Casimir inequalities for a spin-½ Heisenberg strip with three sites, one triangle and one hexagon per cell

Each cell n ∈ ℤ has spins aₙ, bₙ and cₙ of length ½ (ħ = 1), and

H = Σₙ [2 (aₙ·bₙ + cₙ·aₙ₊₂) + aₙ·cₙ + 4 (aₙ·bₙ₊₁ + bₙ·cₙ)].

Bound the ground-state energy per cell, e, in exact rationals by adding angular momenta.

Bounds and percentage ranges are rounded outwards (lower ends down, upper ends up), but a fraction's decimal after ≈ is rounded to the nearest. The gap and percentages come from the printed bounds.

Averaged over n, let x = ⟨aₙ·bₙ⟩, y = ⟨aₙ·cₙ⟩, z = ⟨aₙ·bₙ₊₁⟩, u = ⟨bₙ·cₙ⟩ and v = ⟨cₙ·aₙ₊₂⟩, so that e = 2x + y + 4z + 4u + 2v. A block here is two groups of spins, with one coupling inside each and one between them. The pairs in a group of total length A add up to [A(A + 1) − Σs(s + 1)]/2, and groups of lengths A ≥ B have a scalar product in [−B(A + 1), AB]. A block's lowest level is a linear inequality on the means, and a linear program combines these.

Single bonds give x ≥ −3/4, y ≥ −3/4, z ≥ −3/4, u ≥ −3/4 and v ≥ −3/4, so e ≥ −3/2 − 3/4 − 3 − 3 − 3/2 = −39/4 = −9.75.

Blocks of three spins:
- (a₁ + b₁ + c₁)² ≥ 3/4 (spin ½ or more) puts its three pairs' sum at or above (3/4 − 3×3/4)/2, so x + y + u ≥ −3/4 (the last optimum had −9/4).
- a₃·(c₁ + b₃) ≥ −½×(1 + 1), so x + v ≥ −1 (was −3/2).
- b₂·(a₁ + c₂) ≥ −½×(1 + 1), so z + u ≥ −1 (was −3/2).
- a₃·(c₁ + b₄) ≥ −½×(1 + 1), so z + v ≥ −1 (was −3/2).
Then e = (x + y + u) + (x + v) + 3(z + u) + (z + v) ≥ −3/4 − 1 − 3 − 1 = −23/4 = −5.75. An optimal point is x = −1/2, y = 1/4, z = −1/2, u = −1/2, v = −1/2.

Blocks of up to four spins:
- a₃·(c₁ + b₃ + b₄) ≥ −½×(3/2 + 1), so x + z + v ≥ −5/4 (was −3/2).
- c₁·(b₁ + a₃) ≥ −½×(1 + 1), so u + v ≥ −1.
Then e = (x + y + u) + (x + z + v) + (5/2)(z + u) + (1/2)(z + v) + (1/2)(u + v) ≥ −3/4 − 5/4 − 5/2 − 1/2 − 1/2 = −11/2 = −5.5. An optimal point is x = −1/4, y = 0, z = −1/2, u = −1/2, v = −1/2. Such blocks of five or six gain nothing in x, y, z, u and v alone.

Bring in the uncoupled p = ⟨aₙ·aₙ₊₁⟩ and q = ⟨aₙ·cₙ₊₁⟩, which must cancel in the end:
- With a₁ + a₂ + c₂ of length ½ or 3/2, 3 b₂·(a₁ + a₂ + c₂) + a₁·a₂ + a₁·c₂ + a₂·c₂ is at least −9/4 − 3/4 = −3 or −15/4 + 3/4 = −3, so 3x + y + 3z + 3u + p + q ≥ −3.
- With a₂ + c₂ of length 0 or 1, −2 a₁·(a₂ + c₂) + a₂·c₂ is at least 0 − 3/4 = −3/4 or −1 + 1/4 = −3/4, so y − 2p − 2q ≥ −3/4.
Then e = (2/3)(3x + y + 3z + 3u + p + q) + (1/3)(y − 2p − 2q) + (z + u) + (z + v) + (u + v) ≥ −2 − 1/4 − 1 − 1 − 1 = −21/4 = −5.25. An optimal point is x = 0, y = −1/4, z = −1/2, u = −1/2, v = −1/2, p = 0, q = 1/4.

All two-group blocks of up to six among nine consecutive spins (ordered a₁, b₁, c₁, a₂, …), with 24 unknowns, stay at −21/4. The uncoupled p and q were picked with hindsight, by trying subsets of the means in this program's certificate.

From above, take products of blocks in which two groups at full length are coupled to their least total spin. The projection theorem gives the moments, and a bond between blocks has their product. Periods of 1, 2 and 3 cells were searched.
- Single spins, repeated every two cells: point a₁, b₁, c₂ up and c₁, a₂, b₂ down. Then x = 1/4, y = −1/4, z = −1/4, u = −1/4 and v = −1/4, so e ≤ −9/4 = −2.25.
- Pairs, repeated every two cells: couple a₁ with b₂ to a singlet, so that ⟨a₁·b₂⟩ = −3/4; likewise b₁ with c₁; likewise c₂ with a₄. Then x = 0, y = 0, z = (−3/4 + 0)/2 = −3/8, u = (−3/4 + 0)/2 = −3/8 and v = (0 − 3/4)/2 = −3/8, so e ≤ −15/4 = −3.75.
- Up to five spins, repeated every two cells: couple a₁ + c₂ (spin 1) with b₂ to total spin ½, pointing up, so that, for example, ⟨a₁·b₂⟩ = −1/2, ⟨aᶻ₁⟩ = 1/3 and ⟨bᶻ₂⟩ = −1/6; likewise a₂ + c₃ with b₃, pointing down. Then x = 1/18, y = −1/9, z = −1/2, u = −1/2 and v = −1/9, so e ≤ −38/9 ≈ −4.2222.

Numerically, locally translation-invariant density matrices on 11 spins certify e ≥ −4.803 (1 s for the best cluster tried), and a matrix-product state of bond dimension 32 certifies e ≤ −4.559 (1 s). The gap between the rational bounds −21/4 and −38/9 is 1.03, about 23% of |e| ≈ 4.559. By the numerical bounds, the rational lower bound's own error is 43 to 68% of that gap.

The matrix-product state has x = −0.067, y = 0.006, z = −0.476, u = −0.473, v = −0.318, p = 0.039 and q = 0.219 (uncertified). Its excess over −21/4, which includes its own error, is the sum of each inequality's slack times its multiplier:

inequality | slack | multiplier | product
3x + y + 3z + 3u + p + q ≥ −3 | 0.216 | 2/3 | 0.144
y − 2p − 2q ≥ −3/4 | 0.240 | 1/3 | 0.080
z + u ≥ −1 | 0.051 | 1 | 0.051
z + v ≥ −1 | 0.206 | 1 | 0.206
u + v ≥ −1 | 0.209 | 1 | 0.209

These products, from the rounded means, add up to 0.690.

With coupling J on the x and v bonds, e = Jx + y + 4z + 4u + Jv. Keep to coupled pairs. Other blocks then matter too:
- c₁·(a₁ + b₁) ≥ −½×(1 + 1), so y + u ≥ −1.
- a₁·(c₁ + b₂) ≥ −½×(1 + 1), so y + z ≥ −1.
- c₁·(a₁ + b₁ + a₃) ≥ −½×(3/2 + 1), so y + u + v ≥ −5/4.
- a₃·(c₁ + c₃ + b₄) ≥ −½×(3/2 + 1), so y + z + v ≥ −5/4.
- b₂·(a₁ + a₂ + c₂) ≥ −½×(3/2 + 1), so x + z + u ≥ −5/4.

J | optimal x, y, z, u, v | e ≥
0 to 1/2 | 1/4, −1/2, −1/2, −1/2, −1/4 | −9/2
1/2 to 1 | −1/4, −1/4, −3/4, −1/4, −1/4 | −17/4 − (1/2)J
1 to 5 | −1/4, 0, −1/2, −1/2, −1/2 | −4 − (3/4)J
5 to 16 | −1/2, 1/4, −1/4, −1/2, −1/2 | −11/4 − J